Closed-walk bounds for the Kitaev model on the star lattice, K = (2, 1)

Spins 1/2, with their three Pauli matrices Γ, sit on the infinite star lattice (3.12²). Its 2D cell has six sites (A1 to A6), and A6(0,−1) is A6 shifted by (0,−1) cells. Each cell's nine bonds form two symmetry classes:
class 1, K₁ = 2: A1–A2, A1–A3, A2–A3, A4–A5, A4–A6, A5–A6 (making triangles)
class 2, K₂ = 1: A1–A6(0,−1), A2–A4, A3–A5(−1,0) (making dimers)
A site uses a different Γ for each of its bonds in H = Σ K ΓᵢΓⱼ. Bound the ground-state energy per site, e, without assuming a flux sector.

Bounds are rounded outwards (lower ones down, upper ones up). Gaps come from the printed bounds.

Kitaev's mapping turns H into free Majorana fermions with conserved bond signs uᵢⱼ = −uⱼᵢ = ±1. For the best signs, e = −⟨|ε|⟩/2, averaged over the eigenvalues ε of Mᵢⱼ = iKuᵢⱼ. Row sums show |ε| ≤ 5. The moments μₙ = ⟨εⁿ⟩ count closed walks, and odd loops cancel against their reverses. Let w₁, w₂, w₃, w₄, w₅, w₆, w₇ be the mean product of iu around these loops, from −1 (π flux) to 1:
w₁: A1–A2–A4–A5–A3(1,0)–A1(1,0)–A6(1,−1)–A4(1,−1)–A2(1,−1)–A3(1,−1)–A5(0,−1)–A6(0,−1), one dodecagon a cell
w₂: A1–A3–A2–A4–A5–A3(1,0)–A2(1,0)–A1(1,0)–A6(1,−1)–A4(1,−1)–A2(1,−1)–A3(1,−1)–A5(0,−1)–A6(0,−1), six 14-site loops a cell
w₃: A1–A3–A2–A4–A6–A5–A3(1,0)–A1(1,0)–A6(1,−1)–A4(1,−1)–A2(1,−1)–A3(1,−1)–A5(0,−1)–A6(0,−1), six 14-site loops a cell
w₄: A1–A2–A4–A5–A3(1,0)–A2(1,0)–A1(1,0)–A6(1,−1)–A4(1,−1)–A2(1,−1)–A3(1,−1)–A5(0,−1)–A4(0,−1)–A6(0,−1), three 14-site loops a cell
w₅: A1–A3–A2–A4–A6–A5–A3(1,0)–A2(1,0)–A1(1,0)–A6(1,−1)–A4(1,−1)–A2(1,−1)–A1(1,−1)–A3(1,−1)–A5(0,−1)–A6(0,−1), six 16-site loops a cell
w₆: A1–A3–A2–A4–A6–A5–A3(1,0)–A2(1,0)–A1(1,0)–A6(1,−1)–A4(1,−1)–A2(1,−1)–A3(1,−1)–A5(0,−1)–A4(0,−1)–A6(0,−1), six 16-site loops a cell
w₇: A1–A3–A2–A4–A6–A5–A3(1,0)–A1(1,0)–A6(1,−1)–A5(1,−1)–A4(1,−1)–A2(1,−1)–A1(1,−1)–A3(1,−1)–A5(0,−1)–A6(0,−1), three 16-site loops a cell
With ΣK² = 9 at A1,
  μ₂ = 9
  μ₄ = 129
  μ₆ = 1993
  μ₈ = 32257
  μ₁₀ = 539529
  μ₁₂ = 9240193 + 256w₁
  μ₁₄ = 161037641 + 23296w₁ + 7168w₂ + 7168w₃ + 3584w₄
  μ₁₆ = 2844006401 + 1235968w₁ + 655360w₂ + 655360w₃ + 327680w₄ + 32768w₅ + 32768w₆ + 16384w₇

Cauchy–Schwarz gives e ≥ −√μ₂/2 ≥ −1.5000. An even polynomial that touches t = |ε| from above at 3/2 and 4 uses more:
  20880 + 13465t² − 680t⁴ + 16t⁶ − 31944t = (2t − 3)²(t − 4)²(145 + 44t + 4t²) ≥ 0.
Averaging gives 31944⟨|ε|⟩ ≤ 86233 for any flux. So e ≥ −86233/63888 > −1.3498.

For a trial sector, take u = 1 along each bond as listed, but −1 on A2–A4, repeated in every cell. Then w₁ = −1, w₂ = 1, w₃ = 1, w₄ = 1, w₅ = −1, w₆ = −1 and w₇ = −1, and this sector has μ₄ = 129 and μ₆ = 1993. Hölder's inequality gives e ≤ −√(μ₂³/μ₄)/2 ≤ −1.1886, and polynomials under |ε| of degree 8, 12, 16, 20 and 60 give −1.2341, −1.2480, −1.2685, −1.2812 and −1.2921. An uncertified band sum is −1.2926.

Any even polynomial above |ε| on [0, 5] bounds e from below once every loop is given its worst flux. A linear program picks one of each degree, and Sturm's theorem checks it. An entry keeps the bound of an earlier polynomial, of the same or a lower degree, where that is higher. The last two columns describe the uncertified optimum.
degree | loop types | e ≥ | relative gap to −1.2921 | touches at t | w₁, w₂, w₃, w₄
2 | 0 | −1.5000 | 16% | 3.0 | –
4 | 0 | −1.4262 | 10% | 2.4, 5.0 | –
6 | 0 | −1.3481 | 4.3% | 1.3, 4.0 | –
8 | 0 | −1.3304 | 3.0% | 1.1, 3.8, 5.0 | –
10 | 0 | −1.3040 | 0.92% | 0.7, 3.2, 4.2 | –
12 | 1 | −1.3003 | 0.63% | 0.6, 3.1, 4.2, 5.0 | −1
14 | 4 | −1.2971 | 0.39% | 0.6, 3.0, 3.8, 4.3 | 1, 1, 1, 1
16 | 7 | −1.2965 | 0.34% | 0.6, 2.9, 3.7, 4.3, 5.0 | 1, 1, 1, 1
18 | 8 | −1.2957 | 0.28% | 0.5, 2.5, 3.2, 4.0, 4.4 | −1, 1, 1, 1
20 | 9 | −1.2955 | 0.26% | 0.5, 2.3, 3.1, 3.9, 4.3, 5.0 | −1, 1, 1, 1

The best lower bound is the table's entry for degree 20, from a separate polynomial that isn't printed. So −1.2955 ≤ e ≤ −1.2921. The 0.0034 between the bounds is too wide for this energy argument to fix the sign of w₁, w₂ or w₃. Only w₁, w₂ and w₃ were tested in this way.